Masses 1, 1 and 2 with charges 1, 3 and 3 in a 3D trap, at coupling 0.2

In the 3D continuum (ħ = 1), with no exchange symmetry imposed,
H = p₁²/2 + p₂²/2 + p₃²/4 + r₁²/2 + 3r₂²/2 + 3r₃²/2 + 0.6/r₁₂ + 0.6/r₁₃ + 1.8/r₂₃.
Bound the lowest energy E.

Final and intermediate bounds are rounded outwards (lower ones down, upper ones up), with their coefficients rounded in the safe direction. Gaps come from the printed bounds.

1. No repulsion. Dropping the positive repulsion leaves independent oscillators, so E ≥ (3/2)(1 + √3 + √6/2) ≥ 5.935.

2. Tangents. By convexity in r², g/r ≥ 3g/(2d) − gr²/(2d³):
d = 1.7: 0.6/r₁₂ ≥ 0.5294 − 0.123r₁₂²/2
d = 1.6: 0.6/r₁₃ ≥ 0.5625 − 0.147r₁₃²/2
d = 1.4: 1.8/r₂₃ ≥ 1.9285 − 0.656r₂₃²/2
The potential is then at least 3.0204 + Σ Kᵢⱼrᵢ·rⱼ/2, with K = [0.73, 0.123, 0.147; 0.123, 2.221, 0.656; 0.147, 0.656, 2.197].

3. A sum of squares. For symmetric B and the mass matrix M, Σ ‖(∇ⱼ + (Br)ⱼ)ψ‖²/(2mⱼ) ≥ 0 says that the kinetic energy plus r·BM⁻¹Br/2 is at least (3/2)Σ Bᵢᵢ/mᵢ. B = [0.84, 0.05, 0.07; 0.05, 1.47, 0.26; 0.07, 0.26, 2.05] leaves
K − BM⁻¹B = [0.01945, −0.0016, 0.00345; −0.0016, 0.0238, 0.0038; 0.00345, 0.0038, 0.02325],
which is diagonally dominant, hence nonnegative. Dropping it, E ≥ 3.0204 + (3/2)(0.84 + 1.47 + 2.05/2) ≥ 8.022.

4. A Gaussian trial state. In exp(−r·Cr/20), ⟨pᵢ²⟩ = 0.15Cᵢᵢ, and each Cartesian component has the covariance 5C⁻¹. A component of rᵢⱼ has the variance σ² = 5(C⁻¹ᵢᵢ + C⁻¹ⱼⱼ − 2C⁻¹ᵢⱼ), and ⟨1/rᵢⱼ⟩ = √(2/π)/σ. Take C = [8, 1, 1; 1, 14, 3; 1, 3, 20], whose leading minors are 8, 111, 2140, with C⁻¹ = [271, −17, −11; −17, 159, −23; −11, −23, 111]/2140.
Kinetic energy: 0.075(8 + 14 + 20/2) = 2.4
Trap: (15/2)(271 + 3·159 + 3·111)/2140 ≤ 3.7886
Repulsion: √(856/π)·(0.6/√464 + 0.6/√404 + 1.8/√316) ≤ 2.6240
So E ≤ 2.4 + 3.7886 + 2.6240 ≤ 8.813.

Result: 8.022 ≤ E ≤ 8.813. The gap is 27.5% of the trial energy's rise above step 1, 2.878.

Second case. With no exchange symmetry imposed,
H = p₁²/2 + p₂²/2 + p₃²/4 + r₁²/2 + 3r₂²/2 + 3r₃²/2 + 1.5/r₁₂ + 1.5/r₁₃ + 4.5/r₂₃.

1. No repulsion. As in the last case.

2. Tangents. By convexity in r², g/r ≥ 3g/(2d) − gr²/(2d³):
d = 2: 1.5/r₁₂ ≥ 1.125 − 0.188r₁₂²/2
d = 2: 1.5/r₁₃ ≥ 1.125 − 0.188r₁₃²/2
d = 1.7: 4.5/r₂₃ ≥ 3.9705 − 0.916r₂₃²/2
The potential is then at least 6.2205 + Σ Kᵢⱼrᵢ·rⱼ/2, with K = [0.624, 0.188, 0.188; 0.188, 1.896, 0.916; 0.188, 0.916, 1.896].

3. A sum of squares. B = [0.78, 0.08, 0.09; 0.08, 1.34, 0.4; 0.09, 0.4, 1.85] leaves
K − BM⁻¹B = [0.00515, 0.0004, 0.00255; 0.0004, 0.014, 0.0028; 0.00255, 0.0028, 0.01665],
which is diagonally dominant, hence nonnegative. Dropping it, E ≥ 6.2205 + (3/2)(0.78 + 1.34 + 1.85/2) = 10.788.

4. A Gaussian trial state. Take C = [7, 1, 2; 1, 12, 5; 2, 5, 17], whose leading minors are 7, 83, 1208, with C⁻¹ = [179, −7, −19; −7, 115, −33; −19, −33, 83]/1208.
Kinetic energy: 0.075(7 + 12 + 17/2) = 2.0625
Trap: (15/2)(179 + 3·115 + 3·83)/1208 ≤ 4.7993
Repulsion: √(483.2/π)·(1.5/√308 + 1.5/√300 + 4.5/√264) ≤ 5.5689
So E ≤ 2.0625 + 4.7993 + 5.5689 ≤ 12.431.

Result: 10.788 ≤ E ≤ 12.431. The gap is 25.3% of the trial energy's rise above step 1, 6.496.

Third case. With no exchange symmetry imposed,
H = p₁²/2 + p₂²/2 + p₃²/4 + r₁²/2 + 3r₂²/2 + 3r₃²/2 + 3/r₁₂ + 3/r₁₃ + 9/r₂₃.

1. No repulsion. Dropping the positive repulsion leaves independent oscillators, so E ≥ (3/2)(1 + √3 + √6/2) ≥ 5.93.

2. Tangents. By convexity in r², g/r ≥ 3g/(2d) − gr²/(2d³):
d = 2.2: 3/r₁₂ ≥ 2.045 − 0.282r₁₂²/2
d = 2: 3/r₁₃ ≥ 2.25 − 0.375r₁₃²/2
d = 2: 9/r₂₃ ≥ 6.75 − 1.125r₂₃²/2
The potential is then at least 11.045 + Σ Kᵢⱼrᵢ·rⱼ/2, with K = [0.343, 0.282, 0.375; 0.282, 1.593, 1.125; 0.375, 1.125, 1.5].

3. A sum of squares. B = [0.53, 0.12, 0.24; 0.12, 1.18, 0.57; 0.24, 0.57, 1.49] leaves
K − BM⁻¹B = [0.0189, 0.0084, 0.0006; 0.0084, 0.02375, −0.00105; 0.0006, −0.00105, 0.00745],
which is diagonally dominant, hence nonnegative. Dropping it, E ≥ 11.045 + (3/2)(0.53 + 1.18 + 1.49/2) ≥ 14.72.

4. A Gaussian trial state. Take C = [5, 2, 2; 2, 11, 6; 2, 6, 14], whose leading minors are 5, 51, 538, with C⁻¹ = [118, −16, −10; −16, 66, −26; −10, −26, 51]/538.
Kinetic energy: 0.075(5 + 11 + 14/2) = 1.725
Trap: (15/2)(118 + 3·66 + 3·51)/538 ≤ 6.539
Repulsion: √(215.2/π)·(3/√216 + 3/√189 + 9/√169) ≤ 9.226
So E ≤ 1.725 + 6.539 + 9.226 = 17.49.

Result: 14.72 ≤ E ≤ 17.49. The gap is 24.0% of the trial energy's rise above step 1, 11.56.